Cutting a 10-site piece of the triangular lattice into fragments: lower bounds in the Hubbard model

The sites, with one orbital each, lie on a triangular grid:

   1
 2   3   4   5   6
       7   8   9
    10

The 15 nearest-neighbour bonds are 1–2–3–4–5–6, 7–8–9, 1–3, 3–7, 4–7, 4–8, 5–8, 5–9, 6–9 and 7–10. The Hamiltonian is H = −Σ tᵢⱼhᵢⱼ + U Σ nᵢ↑nᵢ↓, where hᵢⱼ = Σσ (c†ᵢσ cⱼσ + h.c.) hops along a bond. The hopping tᵢⱼ is 2 on 3–7, and 1 on the other bonds, with U = 2.

We bound E₀, the lowest energy of this finite lattice model with 11 electrons, using interacting pieces of at most five sites.

Bounds are rounded outwards (lower ones down, upper ones up, after a tiny safety margin that can shift even round values), unless marked “about”. Gaps and percentages come from the printed numbers.

From above, the best determinant found gives −8.333 and a Lanczos vector of spin 1/2 over 52,920 determinants gives E₀ ≤ −8.902, with a hopping energy of −13.7. For a lower bound, put xᵢ = nᵢ − 1 and qᵢ = xᵢ²/2. Since Σxᵢ = 1, the on-site terms equal 2Σqᵢ + 1, and any multiple μ(Σxᵢ − 1) can be subtracted. If H is cut into pieces, E₀ is at least the sum of their lowest eigenvalues, each taken over all electron numbers N and spins S (Anderson's bound).

Start with the bonds. Each term is shared equally among those of the 15 pieces that contain it. Here μ = 2.4, which leaves a constant of 3.4. Like pieces share a row.

piece | how many | N, S | energy ≥
−h₁₂ + q₁ + q₂ − 1.2(x₁ + x₂) | 1 | 3, 1/2 | −1.701
−h₁₃ + q₁ + 0.5q₃ − 1.2x₁ − 0.6x₃ | 3 | 2, 0 | −1.721
−h₃₄ + 0.5(q₃ + q₄) − 0.6(x₃ + x₄) | 6 | 2, 0 | −1.766
−2h₃₇ + 0.5(q₃ + q₇) − 0.6(x₃ + x₇) | 1 | 2, 0 | −3.758
−h₅₉ + 0.5q₅ + (2/3)q₉ − 0.6x₅ − 0.8x₉ | 2 | 2, 0 | −1.737
−h₆₉ + q₆ + (2/3)q₉ − 1.2x₆ − 0.8x₉ | 1 | 2, 0 | −1.653
−h₇,₁₀ + 0.5q₇ + 2q₁₀ − 0.6x₇ − 2.4x₁₀ | 1 | 3, 1/2 | −2.005

So E₀ ≥ 3.4 − 1.701 − 3×1.721 − 6×1.766 − 3.758 − 2×1.737 − 1.653 − 2.005 = −24.950. The pieces' ground states disagree: ⟨q₇⟩ is 0.134 in {7, 10} but 0.234 in {3, 7} (the symmetry-averaged trial state has 0.214). Moving a little of a term to the piece where it contributes the higher energy raises the sum.

The next table tunes the shares, then adds a free-electron piece that spans the whole graph (its minimum is −Σ|one-electron levels|), and then lets overlapping pieces trade terms Sᵢ·Sⱼ, xᵢxⱼ and longer hops that cancel in the sum. Each entry has its own tuned μ. A piece that lies inside a larger one is dropped.

pieces | how many | sites in each | equal | tuned | free piece | trades | gap/hopping energy | seconds
bonds | 15 | 2 | −24.830 | −24.611 | −11.385 | −11.385 | 18% | 1.4
stars (a site and its neighbours) | 5 | 5 | −11.064 | −9.866 | −9.644 | −9.382 | 3.5% | 4.3
connected triples | 24 | 3 | −16.714 | −11.944 | −10.193 | −10.146 | 9.1% | 4.5
connected sets of four | 38 | 4 | −16.021 | −10.294 | −9.875 | −9.679 | 5.7% | 20

For the stars, the three steps remove 55%, 10% and 12% of the equal shares' gap. Without the free piece, the tuned bonds do worse than simply dropping U, which gives about −14.40.

Here is a whole certificate on the stars, with the shares from the column “free piece” rounded. Here μ = 0.82, which leaves a constant of 1.82. One piece is left with no terms. A piece's slack is its mean in the trial state less its bound.

piece | copies | N, S | energy ≥ | slack
−0.84h₁₂ − 0.69(h₁₃ + h₂₃) − 0.1(h₃₄ + h₃₇) − 0.07h₄₇ + 2(q₁ + q₂) + 0.9q₃ + 0.09q₄ − 0.01q₇ − 0.66(x₁ + x₂) − 0.45x₃ − 0.05x₄ − 0.07x₇ | 1 | 5, 1/2 | −1.550 | 0.096
−0.06(h₃₄ + h₄₈) − 0.05(h₃₇ + h₄₇) − 0.07h₄₅ − 0.04h₅₈ − 0.02h₇₈ + 0.11q₃ + 0.45q₄ + 0.07(q₅ + q₇) + 0.05q₈ − 0.02x₃ − 0.13x₄ − 0.05x₅ − 0.03(x₇ + x₈) | 1 | 5, 1/2 | −0.199 | 0.048
−0.22h₃₄ − 0.86h₃₇ − 0.34h₄₇ − 0.06h₄₈ − 0.41h₇₈ − 0.65h₇,₁₀ + 0.99q₃ + 0.33q₄ + 1.94q₇ + 0.22q₈ + 2q₁₀ − 0.11x₃ − 0.24x₄ − 0.36x₇ − 0.05x₈ − 0.75x₁₀ | 1 | 5, 1/2 | −1.756 | 0.201
−0.46h₄₅ − 0.41h₄₈ − 0.79h₅₆ − 0.64h₅₈ − 0.76h₅₉ − 0.87h₆₉ − 0.75h₈₉ + 1.13q₄ + 1.93q₅ + 2(q₆ + q₉) + 1.73q₈ + 0.08x₄ − 0.52x₅ − 0.69x₆ − 0.37x₈ − 0.6x₉ | 1 | 5, 1/2 | −2.613 | 0.176
−0.16h₁₂ − 0.31(h₁₃ + h₂₃) − 0.62h₃₄ − 0.99h₃₇ − 0.47(h₄₅ + h₄₈) − 0.54h₄₇ − 0.21h₅₆ − 0.32h₅₈ − 0.24h₅₉ − 0.13h₆₉ − 0.57h₇₈ − 0.35h₇,₁₀ − 0.25h₈₉ − 0.16(x₁ + x₂) − 0.24x₃ − 0.48x₄ − 0.25x₅ − 0.13x₆ − 0.36x₇ − 0.37x₈ − 0.22x₉ − 0.07x₁₀ | 1 | free | −5.361 | 0.235

So E₀ ≥ 1.82 − 1.550 − 0.199 − 1.756 − 2.613 − 5.361 = −9.659. The slacks add up to 0.756, which is this certificate's gap up to rounding, and 31% of that lies in the free piece. The best entry in the table of all the cuts gives −9.382 ≤ E₀ ≤ −8.902.